Proving Temple's hypothesis for ¹Σ⁺, ³Σ⁺ and ³Π in He₂H₂⁴⁺ (line, R = 0.8 bohr)

Two electrons move in the continuum around fixed nuclei: He(1), He(2), H(1) and H(2) lie on a line in that order, with spacing R, where R = 0.8. In atomic units Ĥ = h₁ + h₂ + 1/r₁₂, with h = −∇²/2 − 2/r_He(1) − 2/r_He(2) − 1/r_H(1) − 1/r_H(2). Energies omit the nuclear repulsion, 1/0.8 + 2/0.8 + 4/0.8 + 2·2/1.6 + 2/2.4 ≈ 12.083. The point group is C∞v, of whose rotations about the z axis only multiples of 45° are used to sort the states. In each of the sectors ¹Σ⁺ (totally symmetric), ³Σ⁺ and ³Π (transforming like x), the levels are E₀ ≤ E₁ ≤ …, with each multiplet counted once. How much repulsion must a bound on E₁ keep for Temple's inequality to bound E₀?

Bounds are rounded outwards (lower ones and ρ down, upper ones up). Gaps and widths come from the printed numbers, and the gaps are rounded up.

For a normalized ψ of K symmetrized correlated Gaussians, λ = ⟨Ĥ⟩ is an upper bound and r = (Ĥ − λ)ψ is the residual. If λ < ρ ≤ E₁, then (Ĥ − E₀)(Ĥ − ρ) ≥ 0, which gives Temple's E₀ ≥ λ − ‖r‖²/(ρ − λ). Even with half its kinetic energy, h is certified to stay above −8.9. So with T the electrons' kinetic energy and any s > 0, Ĥ + c ≥ (T + s)/2 for c = 17.8 + s/2. Dividing the product by Ĥ + c discounts the residual's short wavelengths, and gives the weighted bound E₀ ≥ λ − μ(ρ + c)/(ρ − λ) for a certified μ ≥ 2⟨r|(T + s)⁻¹|r⟩. Both norms are rounded up far enough to cover the rounding of λ.

The states of h below −0.86 are counted by the eigenvalues above 1 of its Birman–Schwinger kernel. Expanding that in 2024 Sturmians, with a bound on the rest, shows that eigenvalue number 31 is at most 0.97, so there are only 30: 10×σ + 6×π + 3×δ + φ. Gaussian orbitals |i⟩ approximate those, and 5×σ + 3×π + δ more, marked °, allow for correlation. Bounds on their residuals prove h ≥ Σ eᵢ|i⟩⟨i| − 0.86(1 − P), where P projects on all 43. These are the main ones used below, with their radius about the centre of charge, their mean inverse distance from each kind of centre (which shows where they sit) and their e:

orbital | √⟨r²⟩ | ⟨1/r_He(1)⟩ | ⟨1/r_He(2)⟩ | ⟨1/r_H(1)⟩ | ⟨1/r_H(2)⟩ | e
1σ | 0.774 | 1.61 | 2.15 | 1.08 | 0.59 | −6.364
2σ | 1.13 | 1.41 | 1.14 | 1.37 | 0.87 | −4.368
3σ | 1.55 | 0.90 | 1.12 | 0.96 | 1.11 | −3.077
1π | 1.38 | 0.81 | 0.94 | 0.77 | 0.54 | −2.970
4σ | 1.9 | 0.72 | 0.68 | 0.60 | 0.58 | −2.264
2π | 2.0 | 0.60 | 0.60 | 0.64 | 0.59 | −1.954
5σ | 2.4 | 0.56 | 0.57 | 0.70 | 0.53 | −1.887
3π | 2.9 | 0.44 | 0.50 | 0.44 | 0.36 | −1.530
6σ | 3.0 | 0.50 | 0.57 | 0.47 | 0.46 | −1.501
4π | 3.0 | 0.41 | 0.40 | 0.40 | 0.42 | −1.183
5π | 3.9 | 0.34 | 0.34 | 0.36 | 0.33 | −1.093
9σ | 4.3 | 0.32 | 0.33 | 0.38 | 0.31 | −1.064
10σ | 5.1 | 0.30 | 0.33 | 0.28 | 0.27 | −0.899
7π° | 2.0 | 1.13 | 0.82 | 0.68 | 0.58 | −0.415
8π° | 2.4 | 0.65 | 0.79 | 0.99 | 0.71 | −0.389
13σ° | 2.4 | 1.07 | 1.03 | 1.20 | 0.60 | −0.273
14σ° | 2.3 | 1.35 | 2.17 | 0.78 | 0.51 | 0.027

Without repulsion a configuration has its bare energy, the sum of its e. A state with an electron outside P is only known to lie above −6.364 − 0.86 = −7.224, a ceiling on every bound from these orbitals. Bazley's projection restores part of the repulsion: by Cauchy–Schwarz, 1/r₁₂ is at least the operator that is (Q r₁₂ Q)⁻¹ on a set Q of configurations and 0 elsewhere, so that replacement lowers every level. A bound is set either by an eigenvalue of the matrix inside Q or by something left outside. Q starts from the lowest two configurations. Each later step adds the lowest one outside if that holds the bound down, and otherwise the one that gains most at that step. The first few give a certificate: with their bare energies D on a diagonal and a rounded matrix M ≥ Q r₁₂ Q, completing squares in D + M⁻¹ − x leaves as many negative ones as there are eigenvalues below x. That is done with the exact M⁻¹ and shown rounded, without terms under 0.0005, and rounding M and x can leave it a little below the table's row for the same configurations. The conclusions use each table's last row, and not these short certificates. Each table also shows how far below λ the two bounds on E₀ fall with that ρ, rounded up.

¹Σ⁺ has 15·16/2 (σ⊗σ) + 9·10/2 (π⊗π) + 4·5/2 (δ⊗δ) + 1·2/2 (φ⊗φ) = 176 configurations. With K = 256 (31 s), λ = −11.3706716, ‖r‖² = 0.174, s = 5, c = 20.3 and μ = 7.75×10⁻⁶.

added to Q | its bare energy | ρ set by | ρ | ρ − λ | Temple gap | weighted gap
nothing |  | 1σ 2σ | −10.732 | 0.6386716 | 0.273 | 0.0001162
(1σ)² | −6.364 − 6.364 = −12.728 | 1σ 2σ | −10.732 | 0.6386716 | 0.273 | 0.0001162
1σ 2σ | −6.364 − 4.368 = −10.732 | Q's matrix | −9.783 | 1.5876716 | 0.110 | 0.0000514
1σ 5σ | −6.364 − 1.887 = −8.251 | Q's matrix | −9.764 | 1.6066716 | 0.109 | 0.0000509
1σ 3σ | −6.364 − 3.077 = −9.441 | Q's matrix | −9.754 | 1.6166716 | 0.108 | 0.0000506
1σ 13σ° | −6.364 − 0.273 = −6.637 | Q's matrix | −9.744 | 1.6266716 | 0.107 | 0.0000503
1σ 9σ | −6.364 − 1.064 = −7.428 | Q's matrix | −9.735 | 1.6356716 | 0.107 | 0.0000501
all 176 |  | Q's matrix | −9.643 | 1.7276716 | 0.101 | 0.0000479

Dropping the repulsion already gives ρ > λ. For the first three, with x = −9.766:

rows of M | rows of M⁻¹, to four decimals | diagonal of D + M⁻¹ − x
0.908  −0.057  −0.050 | 1.1072  0.0665  0.0304 | −1.8548
−0.057  1.060  −0.242 | 0.0665  0.9701  0.1013 | 0.0041
−0.050  −0.242  2.350 | 0.0304  0.1013  0.4366 | 1.9516

The quadratic form is about 1.952(v₃ + 0.016v₁ + 0.052v₂)² − 1.855(v₁ − 0.035v₂)² + 0.0011v₂². Outside Q nothing is below 1σ 3σ at −9.441, so E₁ ≥ −9.766, against the table's −9.764.

³Σ⁺ has 15·14/2 (σ⊗σ) + 9·8/2 (π⊗π) + 4·3/2 (δ⊗δ) = 147 configurations. With K = 256 (30 s), λ = −9.946602, ‖r‖² = 0.187, s = 5, c = 20.3 and μ = 1.43×10⁻⁵.

added to Q | its bare energy | ρ set by | ρ | ρ − λ | Temple gap | weighted gap
nothing |  | 1σ 3σ | −9.441 | 0.505602 | 0.370 | 0.000308
1σ 2σ | −6.364 − 4.368 = −10.732 | 1σ 3σ | −9.441 | 0.505602 | 0.370 | 0.000308
1σ 3σ | −6.364 − 3.077 = −9.441 | Q's matrix | −8.830 | 1.116602 | 0.168 | 0.000147
1σ 6σ | −6.364 − 1.501 = −7.865 | Q's matrix | −8.815 | 1.131602 | 0.166 | 0.000146
1σ 14σ° | −6.364 + 0.027 = −6.337 | Q's matrix | −8.808 | 1.138602 | 0.165 | 0.000145
1σ 10σ | −6.364 − 0.899 = −7.263 | Q's matrix | −8.799 | 1.147602 | 0.163 | 0.000144
2σ 5σ | −4.368 − 1.887 = −6.255 | Q's matrix | −8.795 | 1.151602 | 0.163 | 0.000143
all 147 |  | Q's matrix | −8.763 | 1.183602 | 0.158 | 0.000140

Dropping the repulsion already gives ρ > λ. For the first three, with x = −8.816:

rows of M | rows of M⁻¹, to four decimals | diagonal of D + M⁻¹ − x
1.436  −0.186  −0.035 | 0.7076  0.0831  0.0195 | −1.2084
−0.186  1.674  −0.387 | 0.0831  0.6260  0.0839 | 0.0010
−0.035  −0.387  2.922 | 0.0195  0.0839  0.3536 | 1.3046

The quadratic form is about 1.305(v₃ + 0.015v₁ + 0.064v₂)² − 1.209(v₁ − 0.068v₂)² + 0.0012v₂². Outside Q nothing is below 1σ 4σ at −8.628, so E₁ ≥ −8.816, against the table's −8.815.

³Π has 15·9 (σ⊗π) + 9·4 (π⊗δ) + 4·1 (δ⊗φ) = 175 configurations. With K = 256 (49 s), λ = −8.594305, ‖r‖² = 0.140, s = 5, c = 20.3 and μ = 3.59×10⁻⁵. This ψ also reaches ³Φ, which Bazley's bound puts above −7.224.

added to Q | its bare energy | ρ set by | ρ | ρ − λ | Temple gap | weighted gap
nothing |  | 1σ 2π | −8.318 | 0.276305 | 0.507 | 0.001557
1σ 1π | −6.364 − 2.970 = −9.334 | 1σ 2π | −8.318 | 0.276305 | 0.507 | 0.001557
1σ 2π | −6.364 − 1.954 = −8.318 | 1σ 3π | −7.894 | 0.700305 | 0.200 | 0.000636
1σ 3π | −6.364 − 1.530 = −7.894 | Q's matrix | −7.823 | 0.771305 | 0.182 | 0.000581
1σ 5π | −6.364 − 1.093 = −7.457 | Q's matrix | −7.813 | 0.781305 | 0.180 | 0.000574
1σ 8π° | −6.364 − 0.389 = −6.753 | Q's matrix | −7.804 | 0.790305 | 0.178 | 0.000568
1σ 7π° | −6.364 − 0.415 = −6.779 | Q's matrix | −7.801 | 0.793305 | 0.177 | 0.000566
all 175 |  | Q's matrix | −7.783 | 0.811305 | 0.173 | 0.000554

Dropping the repulsion already gives ρ > λ. For the first three, with x = −7.824:

rows of M | rows of M⁻¹, to four decimals | diagonal of D + M⁻¹ − x
1.517  −0.116  −0.350 | 0.6812  0.0341  0.0839 | −0.8288
−0.116  2.036  0.114 | 0.0341  0.4940  −0.0159 | 0.0000
−0.350  0.114  2.794 | 0.0839  −0.0159  0.3691 | 0.2991

The quadratic form is about −0.829(v₁ − 0.041v₂ − 0.101v₃)² + 0.308(v₃ − 0.040v₂)² + 0.0009v₂². Outside Q nothing is below 1σ 4π at −7.547, so E₁ ≥ −7.824, against the table's −7.823.

Below, E₀ is enclosed by λ and the smallest gap. Separate Ritz calculations bound E₁ from above. The width of E₀'s enclosure is given relative to the ionization energy (the ion's ground energy, from a separate trial function, less this level's upper bound: −6.361 + 11.370 = 5.009 for ¹Σ⁺, −6.361 + 9.946 = 3.585 for ³Σ⁺, −6.361 + 8.594 = 2.233 for ³Π).

sector | leading configurations of E₀ → E₁ (uncertified) | E₀ | width | E₁ | E₁ − E₀
¹Σ⁺ | (1σ)² (97%) → 1σ 2σ (92%) | [−11.3707195, −11.3706716] | 0.00096% | [−9.643, −9.589] | [1.727, 1.782]
³Σ⁺ | 1σ 2σ (98%) → 1σ 3σ (97%) | [−9.946742, −9.946602] | 0.0039% | [−8.763, −8.749] | [1.183, 1.198]
³Π | 1σ 1π (98%) → 1σ 2π (95%) | [−8.594859, −8.594305] | 0.025% | [−7.783, −7.768] | [0.811, 0.827]

The second Ritz value of ψ's Gaussians, −8.742 in ³Σ⁺ and −7.758 in ³Π, is above E₁ and would be a false ρ. The lowest triplet is ³Σ⁺, as the same methods give ³Π ≥ −8.594859, ³Δ ≥ −7.570 and at least −7.224 in every other sector.